Squares of spin sums for a Heisenberg magnet on a graph of six sites and 13 bonds

Site i has spin sᵢ and spin vector Sᵢ (ħ = 1). Enclose the lowest eigenvalue E₀ of
  (a) H = S₁·S₂ + S₁·S₃ + S₁·S₄ + S₁·S₅ + S₂·S₃ + S₂·S₄ + S₂·S₅ + S₃·S₄ + S₃·S₅ + S₃·S₆ + S₄·S₅ + S₄·S₆ + S₅·S₆, with all spins 5/2
  (b) H = 2S₁·S₂ + 3S₁·S₃ + 3S₁·S₄ + 3S₁·S₅ + 3S₂·S₃ + 3S₂·S₄ + 3S₂·S₅ + 3S₃·S₄ + 3S₃·S₅ + 2S₃·S₆ + 3S₄·S₅ + 2S₄·S₆ + 2S₅·S₆, with all spins 7/2

Bounds are rounded outwards (lower ones down, upper ones up). Percentages come from the rounded numbers as printed, and those for product states are rounded up.

(a) Each Sᵢ² is a number, so any diagonal may be added to the matrix of couplings. The diagonal (2, 2, 1, 1, 1, 3) makes it positive semidefinite:
  2H + 2S₁² + 2S₂² + S₃² + S₄² + S₅² + 3S₆² = (1/3)(S₃ + S₄ + S₅ + 3S₆)² + (1/2)(2S₁ + S₂ + S₃ + S₄ + S₅)² + (1/6)(3S₂ + S₃ + S₄ + S₅)².
So E₀ ≥ −[2·(35/4) + 2·(35/4) + 35/4 + 35/4 + 35/4 + 3·(35/4)]/2 = −175/4 = −43.75. Not every square can vanish:
  (S₃ + S₄ + S₅ + 3S₆)² ≥ 15. With A = S₃ + S₄ + S₅ and B = S₆ it equals 3(A + B)² − 2A² + 6B², which is least when A + B, A and B have the spins 4, 13/2 and 5/2.
  (2S₁ + S₂ + S₃ + S₄ + S₅)² ≥ 5. With A = S₁ and B = S₂ + S₃ + S₄ + S₅ it equals 2(A + B)² + 2A² − B², which is least when the spins are 3/2, 5/2 and 4.
  (3S₂ + S₃ + S₄ + S₅)² ≥ 15. With A = S₂ and B = S₃ + S₄ + S₅ it equals 3(A + B)² + 6A² − 2B², which is least when the spins are 4, 5/2 and 13/2.
This adds [(1/3)·15 + (1/2)·5 + (1/6)·15]/2, and E₀ ≥ −155/4 = −38.75.

For an upper bound, take coherent spins in a plane, with sites 1 to 6 at 0°, 0°, 180°, 180°, 180°, 0°. Each bond gives its coupling times sᵢsⱼ times a cosine. Leaving out any zeros, ⟨H⟩ = 25/4 + (25/4)·(−1) + (25/4)·(−1) + (25/4)·(−1) + (25/4)·(−1) + (25/4)·(−1) + (25/4)·(−1) + 25/4 + 25/4 + (25/4)·(−1) + 25/4 + (25/4)·(−1) + (25/4)·(−1) = −125/4 = −31.25. For classical vectors of lengths sᵢ the same identity gives H ≥ −125/4, so this is a classical ground state.

To do better, take the state with
  S₃ + S₄ + S₅ (spin 15/2) and S₁ + S₂ + S₆ (spin 15/2) coupled to spin 0, with scalar product −255/4
In a group of sites at its largest spin p, Sᵢ acts as sᵢ/p times the group's spin, and an inner bond gives sᵢsⱼ. This gives ⟨H⟩ = 25/4 − 85/12 − 85/12 − 85/12 − 85/12 − 85/12 − 85/12 + 25/4 + 25/4 − 85/12 + 25/4 − 85/12 − 85/12 = −155/4 = −38.75. The bounds meet, so E₀ = −155/4 = −38.75.

(b) The diagonal (6, 6, 3, 3, 3, 11/2) makes the couplings positive semidefinite:
  2H + 6S₁² + 6S₂² + 3S₃² + 3S₄² + 3S₅² + (11/2)S₆² = (1/22)(4S₃ + 4S₄ + 4S₅ + 11S₆)² + (1/6)(6S₁ + 2S₂ + 3S₃ + 3S₄ + 3S₅)² + (1/12)(8S₂ + 3S₃ + 3S₄ + 3S₅)² + (1/44)(S₃ + S₄ + S₅)².
So E₀ ≥ −[6·(63/4) + 6·(63/4) + 3·(63/4) + 3·(63/4) + 3·(63/4) + (11/2)·(63/4)]/2 = −3339/16 = −208.6875. Also
  (4S₃ + 4S₄ + 4S₅ + 11S₆)² ≥ 1071/4. With A = S₃ + S₄ + S₅ and B = S₆ it equals 44(A + B)² − 28A² + 77B², which is least when the spins are 6, 19/2 and 7/2.
  (8S₂ + 3S₃ + 3S₄ + 3S₅)² ≥ 555/4. With A = S₂ and B = S₃ + S₄ + S₅ it equals 24(A + B)² + 40A² − 15B², which is least when the spins are 5, 7/2 and 17/2.
  (S₃ + S₄ + S₅)² ≥ 3/4, as its spin is at least 1/2.
This adds [(1/22)·(1071/4) + (1/12)·(555/4) + (1/44)·(3/4)]/2, and E₀ ≥ −3149/16 = −196.8125.

For an upper bound, take coherent spins in a plane, with sites 1 to 6 at 0°, 0°, 150°, 180°, 210°, 0°. Then ⟨H⟩ = 49/2 + (147/4)·(−√3/2) + (147/4)·(−1) + (147/4)·(−√3/2) + (147/4)·(−√3/2) + (147/4)·(−1) + (147/4)·(−√3/2) + (147/4)·(√3/2) + (147/4)·(1/2) + (49/2)·(−√3/2) + (147/4)·(√3/2) + (49/2)·(−1) + (49/2)·(−√3/2) = −441/8 − 245√3/4 ≤ −161.2131. For classical vectors the same identity gives H ≥ −2597/16, so no product state is more than 0.7% deeper.

To do better, take the state with
  S₃ + S₄ + S₅ (spin 21/2) and S₁ + S₂ + S₆ (spin 21/2) coupled to spin 0, with scalar product −483/4
This gives ⟨H⟩ = 2·(49/4) + 3·(−161/12) + 3·(−161/12) + 3·(−161/12) + 3·(−161/12) + 3·(−161/12) + 3·(−161/12) + 3·(49/4) + 3·(49/4) + 2·(−161/12) + 3·(49/4) + 2·(−161/12) + 2·(−161/12) = −749/4 = −187.25.

Hence −196.8125 ≤ E₀ ≤ −187.25, a gap of 5.1% of the trial energy's depth below the spectrum's mean (at 0).